How heavy must a charge −0.4 be to bind to a one-electron ion of nuclear charge 0.96?

In atomic units and in the continuum, two distinguishable particles around a fixed centre 3 have H = p₁²/2 + p₂²/(2m) − 0.96/r₁₃ − 0.384/r₂₃ + 0.4/r₁₂. Bound m*, the infimum of the masses m for which H has a level below its continuum.

Final and intermediate bounds are rounded outwards (lower ones down, upper ones up), with their coefficients rounded in the safe direction. Gaps come from the printed bounds.

1. Projection. For m ≤ 75/16 the threshold is −0.4608, and states with particle 1 outside e^(−0.96r) have at least −0.1152 − 0.073728m ≥ −0.4608. With P the projector on that orbital, 1/r₁₂ ≥ P/√(r² + 1.81²), where r = r₂₃, by Cauchy–Schwarz and ⟨r₁₃²⟩ = 625/192 ≤ 1.81². So nothing binds unless particle 2 binds in −W, with rW = 0.4(0.96 − u/√(1 + u²)) and u = r/1.81. W is positive only for u < 24/7.

2. Hardy. Nothing binds if r²W ≤ 1/(8m). The slope of u²/√(1 + u²) is u(u² + 2)/(1 + u²)^(3/2), which rises until u = √2 and then stays above 1. The maximum of 0.96u − u²/√(1 + u²) lies at or below u = 0.71, since 0.71·2.5041/1.5041^(3/2) ≥ 0.96. There it equals u²/(1 + u²)^(3/2), which increases up to √2. So it's at most 0.71²/1.5041^(3/2) ≤ 0.274, and m* ≥ 1/(8·0.4·1.81·0.274) ≥ 0.630.

3. Bargmann. Binding needs 2m∫rW₊dr > 1. The integral is 0.4·1.81·[0.96u − √(1 + u²)] between 0 and 24/7, or 0.52128, so m* ≥ 1/(2·0.52128) = 3125/3258 ≥ 0.959.

4. Glaser, Grosse, Martin and Thirring. Binding needs 6m²∫r³W₊²dr ≥ 1. Here ∫u(0.96 − u/√(1 + u²))₊²du = 0.9608·(24/7)² − 0.96·((24/7)·(25/7) − ln(7)) − ln(25/7) ≤ 0.135, so m* ≥ 1/(0.4·1.81·√(6·0.135)) = 2500/1629 ≥ 1.534.

5. Binding at m = 3.1. The two atoms now lie at −0.4608 and −0.2285568, and E is the bottom of H's spectrum. Any state's mean energy bounds E from above. Put r₁₂ = x + y, r₁₃ = x + z, r₂₃ = y + z, with volume r₁₂r₁₃r₂₃ dx dy dz. For the weight exp(−αx − βy − γz), let Π = αβγ. In units of 1/Π³, the overlap (the integral of 1) is 2(α + β + γ)(αβ + αγ + βγ) − 4Π, and the integral of 1/r₁₂ is 2α²β² + (α + β + γ)Π. By parts, ψ = e^(−F) has ⟨p²⟩ = ⟨∇²F⟩/2. Between two exponentials with exponents a, b and a′, b′ at a particle, its p² gives (a + b)(a′ + b′) − (ab′ + a′b)(1 − cos θ), with θ the angle there, and the integral of 1 − cos θ₁ is 4α²(β + γ). Take ψ = φ + 0.4χ, with φ = exp(2r₁₂ − 7r₁₃ − 10r₂₃) and χ = exp(−8r₁₃ − 3r₂₃).
φ² has (α, β, γ) = (10, 16, 34), Π = 5440 and overlap 2·60·1044 − 4·5440 = 103520. 1/r₁₂ gives 2·160² + 326400 = 377600, 1/r₁₃ gives 2·340² + 326400 = 557600 and 1/r₂₃ gives 2·544² + 326400 = 918272.
Then p₁² gives −2·377600 + 7·557600 = 3148000 and p₂² gives −2·377600 + 10·918272 = 8427520. The kinetic energy is (1/2)·3148000 + (5/31)·8427520 = 90931600/31 and the net attraction is −0.4·377600 + 0.96·557600 + 0.384·918272 = 736872.448.
φχ has (α, β, γ) = (13, 11, 28), Π = 4004 and overlap 2·52·815 − 4·4004 = 68744. 1/r₁₂ gives 2·143² + 208208 = 249106, 1/r₁₃ gives 2·364² + 208208 = 473200 and 1/r₂₃ gives 2·308² + 208208 = 397936. The three 1 − cos θ give 26364, 19844 and 75264.
Then p₁² gives 40·68744 + 16·26364 = 3171584 and p₂² gives 24·68744 + 6·19844 = 1768920. The kinetic energy is (1/2)·3171584 + (5/31)·1768920 = 58004152/31 and the net attraction is −0.4·249106 + 0.96·473200 + 0.384·397936 = 507437.024.
χ² has (α, β, γ) = (16, 6, 22), Π = 2112 and overlap 2·44·580 − 4·2112 = 42592. 1/r₁₂ gives 2·96² + 92928 = 111360, 1/r₁₃ gives 2·352² + 92928 = 340736 and 1/r₂₃ gives 2·132² + 92928 = 127776.
Then p₁² gives 8·340736 = 2725888 and p₂² gives 3·127776 = 383328. The kinetic energy is (1/2)·2725888 + (5/31)·383328 = 44167904/31 and the net attraction is −0.4·111360 + 0.96·340736 + 0.384·127776 = 331628.544.
Relative to φ², the other two have the weights 0.8·(1360/1001)³ ≈ 2.006340 and 0.16·(85/33)³ ≈ 2.734229. The sums are about 357900.1 for the norm, 10582990 for the kinetic energy and 2661712 for the attraction.
Multiplying the exponents by λ gives ⟨H⟩ ≤ 29.5697λ² − 7.43702λ. At λ ≈ 0.1258, E ≤ −7.43702²/(4·29.5697) ≤ −0.46761. That is below −0.4608.

Result: 1.534 ≤ m* ≤ 3.1. Relative to the mass at which the two atoms are degenerate, 25/4, the gaps are 39.5% (Hardy), 34.3% (Bargmann) and 25.1% (squared potential).

Second case. Two distinguishable particles around a fixed centre 3 have H = p₁²/2 + p₂²/(2m) − 0.96/r₁₃ − 0.48/r₂₃ + 1/(2r₁₂).

1. Projection. For m ≤ 3 the threshold is −0.4608, and states with particle 1 outside e^(−0.96r) have at least −0.1152 − 0.1152m ≥ −0.4608. With P the projector on that orbital, 1/r₁₂ ≥ P/√(r² + 1.81²), where r = r₂₃, by Cauchy–Schwarz and ⟨r₁₃²⟩ = 625/192 ≤ 1.81². So nothing binds unless particle 2 binds in −W, with rW = (1/2)(0.96 − u/√(1 + u²)) and u = r/1.81. W is positive only for u < 24/7.

2. Hardy. Nothing binds if r²W ≤ 1/(8m). The maximum of 0.96u − u²/√(1 + u²) lies at or below u = 0.71, since 0.71·2.5041/1.5041^(3/2) ≥ 0.96. There it equals u²/(1 + u²)^(3/2), which increases up to √2. So it's at most 0.71²/1.5041^(3/2) ≤ 0.274, and m* ≥ 1/(8·(1/2)·1.81·0.274) ≥ 0.504.

3. Bargmann. Binding needs 2m∫rW₊dr > 1. The integral is (1/2)·1.81·[0.96u − √(1 + u²)] between 0 and 24/7, or 0.6516, so m* ≥ 1/(2·0.6516) = 1250/1629 ≥ 0.767.

4. Glaser, Grosse, Martin and Thirring. Binding needs 6m²∫r³W₊²dr ≥ 1. Here ∫u(0.96 − u/√(1 + u²))₊²du = 0.9608·(24/7)² − 0.96·((24/7)·(25/7) − ln(7)) − ln(25/7) ≤ 0.135, so m* ≥ 1/((1/2)·1.81·√(6·0.135)) = 2000/1629 ≥ 1.227.

5. Binding at m = 2.2. The two atoms now lie at −0.4608 and −0.25344, and E is the bottom of H's spectrum. Take ψ = φ + χ/3, with φ = exp(2r₁₂ − 7r₁₃ − 9r₂₃) and χ = exp(−8r₁₃ − 2r₂₃).
φ² has (α, β, γ) = (10, 14, 32), Π = 4480 and overlap 2·56·908 − 4·4480 = 83776. 1/r₁₂ gives 2·140² + 250880 = 290080, 1/r₁₃ gives 2·320² + 250880 = 455680 and 1/r₂₃ gives 2·448² + 250880 = 652288.
Then p₁² gives −2·290080 + 7·455680 = 2609600 and p₂² gives −2·290080 + 9·652288 = 5290432. The kinetic energy is (1/2)·2609600 + (5/22)·5290432 = 27578880/11 and the net attraction is −(1/2)·290080 + 0.96·455680 + 0.48·652288 = 605511.04.
φχ has (α, β, γ) = (13, 9, 26), Π = 3042 and overlap 2·48·689 − 4·3042 = 53976. 1/r₁₂ gives 2·117² + 146016 = 173394, 1/r₁₃ gives 2·338² + 146016 = 374504 and 1/r₂₃ gives 2·234² + 146016 = 255528. The three 1 − cos θ give 23660, 12636 and 59488.
Then p₁² gives 40·53976 + 16·23660 = 2537600 and p₂² gives 14·53976 + 4·12636 = 806208. The kinetic energy is (1/2)·2537600 + (5/22)·806208 = 15972320/11 and the net attraction is −(1/2)·173394 + 0.96·374504 + 0.48·255528 = 395480.28.
χ² has (α, β, γ) = (16, 4, 20), Π = 1280 and overlap 2·40·464 − 4·1280 = 32000. 1/r₁₂ gives 2·64² + 51200 = 59392, 1/r₁₃ gives 2·320² + 51200 = 256000 and 1/r₂₃ gives 2·80² + 51200 = 64000.
Then p₁² gives 8·256000 = 2048000 and p₂² gives 2·64000 = 128000. The kinetic energy is (1/2)·2048000 + (5/22)·128000 = 11584000/11 and the net attraction is −(1/2)·59392 + 0.96·256000 + 0.48·64000 = 246784.
Relative to φ², the other two have the weights (2/3)·(2240/1521)³ ≈ 2.129439 and (1/9)·(7/2)³ = 343/72. The sums are about 351159.0 for the norm, 10615990 for the kinetic energy and 2623314 for the attraction.
Multiplying the exponents by λ gives ⟨H⟩ ≤ 30.2313λ² − 7.47044λ. At λ ≈ 0.1236, E ≤ −7.47044²/(4·30.2313) ≤ −0.46150. That is below −0.4608.

Result: 1.227 ≤ m* ≤ 2.2. Relative to the mass at which the two atoms are degenerate, 4, the gaps are 42.4% (Hardy), 35.8% (Bargmann) and 24.3% (squared potential).